An off-centre donor in a parabolic wire

The confinement has ω_x = 0.25 and ω_y = 0.25. In effective atomic units and without spin, H = ½p² + 0.03125(x − 1)² + 0.03125y² − 1/r. Enclose E, the second level with even parity under y → −y and even parity under z → −z, in the 3D continuum.

Bounds, including intermediate ones, are rounded outwards (lower ones down, upper ones up). Gaps and percentages come from the printed numbers.

Expanded, H = H₀ − 1/r with H₀ = ½p² + 0.03125ρ² − 0.0625x + 0.03125, where ρ² = x² + y². Its normal modes have Ω = 0.25 along x; Ω = 0.25 along y, and motion along z is free. So its spectrum in the sector starts at E₀ = 0.25.

Dropping the harmonic terms leaves the Coulomb level n = 2, so E ≥ −1/8. Giving 0.36p² to the attraction puts its level n = 2 at −0.125/0.72. Then H₀ − 0.36p² starts at 0.25·√0.28 ≥ 0.1322. Together, E ≥ −0.0415.

To prove E ≥ ε, show that H − ε has at most one negative eigenvalue. For a share t of the kinetic energy, write H − ε = [t(p² + λ²)/2 − 1/r] + W. The bracket is diagonal in the Sturmians, which are Coulomb functions with the common exponent λ and ⟨1/r⟩ = 1. Its entries are tλn − 1, with n = radial nodes + ℓ + 1, so only the first few are negative. If W ≥ 0, then W ≥ WP(PWP)⁻¹PW for any projector P (Aronszajn), and with P on a few Sturmians that leaves a finite matrix.

Now P takes all Sturmians with n ≤ N. The upper bound is Rayleigh–Ritz's in the same shells, with its own λ, and both are checked in interval arithmetic.
N | functions | λ | t | lower | upper | gap/binding | seconds, given λ
2 | 3 | 0.95 | 0.4 | 0.012 | 0.169 | 0.96 | 0.01
3 | 7 | 0.95 | 0.341 | 0.049 | 0.133 | 0.51 | 0.02
5 | 22 | 1.2 | 0.202 | 0.0778 | 0.097 | 0.12 | 0.03
7 | 50 | 1 | 0.262 | 0.0833 | 0.0883 | 0.030 | 0.04
10 | 125 | 1.2 | 0.193 | 0.08539 | 0.08608 | 0.0042 | 0.1
14 | 308 | 1.5 | 0.13 | 0.085757 | 0.085823 | 4.0e-4 | 0.4
17 | 525 | 1.5 | 0.13 | 0.085795 | 0.085807 | 7.3e-5 | 1
The binding energy obeys 0.164193 ≤ E₀ − E ≤ 0.164205, and relative gaps use its lower end. The earlier lower bounds fall short of the best upper one by 128% (free atom) and 78% (shared kinetic energy).

Keeping only the lowest angular momenta, at N = 14 and the same λ, with t searched afresh:
max ℓ | its weight in ψ at N = 17 (uncertified) | lower | upper
0 | 0.4156 | −0.16 | 0.27
1 | 0.2678 | −0.04 | 0.135
2 | 0.2225 | 0.036 | 0.114
3 | 0.0419 | 0.073 | 0.100
4 | 0.0357 | 0.0784 | 0.0930

The best Ritz function's moments (uncertified) are ⟨1/r⟩ ≈ 0.356, ⟨x²⟩ ≈ 3.86, ⟨y²⟩ ≈ 1.83, ⟨z²⟩ ≈ 15.8 and ⟨x⟩ ≈ 1.31.

Other levels, bounded the same way:
sector | level | lower | upper | level − E ≥ | ≤
even in y, odd in z | 1 | 0.03557 | 0.03559 | −0.05024 | −0.05020
odd in y, even in z | 1 | 0.16446 | 0.16447 | 0.07865 | 0.07868
odd in y, odd in z | 1 | 0.33403 | 0.33413 | 0.24822 | 0.24834
even in y, even in z | 1 | −0.42065 | −0.42064 | −0.50646 | −0.50643

Varying the offset, which leaves E₀ the same:
offset | binding at least | at most
0.1 | 0.15092 | 0.15109
0.6 | 0.15662 | 0.15673
1 | 0.16419 | 0.16421
1.3 | 0.16973 | 0.16978